A moment hierarchy for spins 1 on a triakis tetrahedron with a site inserted in each edge

All 26 sites have spin s = 1. H = Σ J Sᵢ·Sⱼ over 36 bonds:
J = 1 on 1–9, 1–10, 1–11, 2–9, 2–12, 2–13, 2–14, 2–15, 2–16, 3–12, 3–17, 3–18, 4–10, 4–13, 4–17, 4–19, 4–20, 4–21, 5–19, 5–22, 5–23, 6–14, 6–18, 6–20, 6–22, 6–24, 6–25, 7–11, 7–15, 7–21, 7–23, 7–24, 7–26, 8–16, 8–25, 8–26
It has 2.5×10¹² states and 24 site symmetries. Enclose its ground-state energy E₀.

Bounds are rounded outwards (lower ones down, upper ones up). Gaps and percentages come from the printed bounds.

Luttinger–Tisza. As a matrix, J + diag(μ) ⪰ 0 for μ = 3 on {1,3,5,8}, 6 on {2,4,6,7} and 2 on {9…26}. Then H + ½Σ μSᵢ² is a sum of squares, and E₀ ≥ −½Σ μ s(s+1) = −½(4×3×2 + 4×6×2 + 18×2×2) ≥ −72.000. With s² instead, unentangled states have ⟨H⟩ ≥ −36.000.

Or split H into solvable pieces and their symmetry images, and add up the minima. S(A) sums the spins on the sites A:
  S₂·S(9,12…16) ≥ −1×(6 + 1) = −7 [4 images]
  S₁·S(9,10,11) ≥ −1×(3 + 1) = −4; likewise S₃·S(12,17,18), S₅·S(19,22,23) and S₈·S(16,25,26)
So E₀ ≥ −4×7 − 4×4 = −44. Luttinger–Tisza's optimum would make S₂·S(9,12…16) ≈ −12.0, below its minimum.

Matrix-product states of spin 10 keeping 10, 30, 100 and 300 multiplets (14 s) certify E₀ ≤ −42.486, −42.716, −42.741 and −42.742. From below, minimize ⟨H⟩ over moments that obey ⟨O†O⟩ ≥ 0 for O in a growing span of operators, and two commutator conditions that any ground state meets. Quadratics are Sᵢ·Sⱼ, Sᵢ×Sⱼ and the symmetric traceless tensors SᵢᵃSⱼᵇ (also with i = j). Gaps are relative to the best trial energy, −42.742:
  the identity and the 26 spins, which is Luttinger–Tisza with the best μ (25 moments, <0.1 s): E₀ ≥ −72.000, gap 68%
  + quadratics on the 36 bonds (189 moments, <0.1 s): E₀ ≥ −45.559, gap 6.6%
  + quadratics on 126 pairs within distance 2 (1059 moments, 1 s): E₀ ≥ −43.089, gap 0.81%
  + quadratics on all 325 pairs (2477 moments, 19 s): E₀ ≥ −42.914, gap 0.40%
  + ⟨[H, Sᵢ·Sⱼ×Sₖ]⟩ = 0 (2477 moments, 19 s): E₀ ≥ −42.905, gap 0.38%
  + ⟨[O†, [H, O]]⟩ ≥ 0 (2477 moments, 34 s): E₀ ≥ −42.883, gap 0.33%
  + Sᵢ(Sⱼ·Sₖ) and Sᵢ·Sⱼ×Sₖ on connected sites (5347 moments, 88 s): E₀ ≥ −42.769, gap 0.063%
So −1.6450 ≤ E₀/26 ≤ −1.6439. Entanglement gains at least −36 + 42.742 = 6.742, and the enclosure's width, 0.027, is 0.40% of that.

The quadratics gain 29.086 in reaching −42.914. That bound falls to −45.059 (7% of the gain lost) without Sᵢ·Sⱼ, falls to −52.985 (35% of the gain lost) without Sᵢ×Sⱼ and falls to −42.917 (under 1% of the gain lost) without the tensors.

Uncertified mean ⟨Sᵢ·Sⱼ⟩ in the last relaxation (trial state in brackets), for 120 of the 325 pairs:
  distance 1: −1.302 (−1.302) on 12 pairs like 1–9, −1.115 (−1.113) on 12 pairs like 2–9, −1.147 (−1.147) on 12 pairs like 2–13
  distance 2: 0.789 (0.788) on 12 pairs like 1–2, 0.814 (0.813) on 6 pairs like 2–4, 0.963 (0.963) on 12 pairs like 9–10, 0.881 (0.880) on 12 pairs like 9–12
  distance 3: −0.754 (−0.755) on 24 pairs like 1–12
  distance 4: 0.652 (0.652) on 6 pairs like 1–3
  distance 5: −0.726 (−0.728) on 12 pairs like 1–18
The pieces' gap of 2.9% arises as the trial state's unrounded correlations give S₂·S(9,12…16) ≈ −6.78 against −7 and S₁·S(9,10,11) ≈ −3.90 against −4.

With ⟨H⟩ at most the trial energy, quadratics and commutators certify that in any ground state ⟨Sᵢ·Sⱼ⟩, averaged over the 12 pairs like 2–9, is in [−1.143, −1.082], below the unentangled limit −1. Likewise 106.7 ≤ S(S+1) ≤ 112.5, so the total spin is 10. As no loop is frustrated, Lieb–Mattis agrees.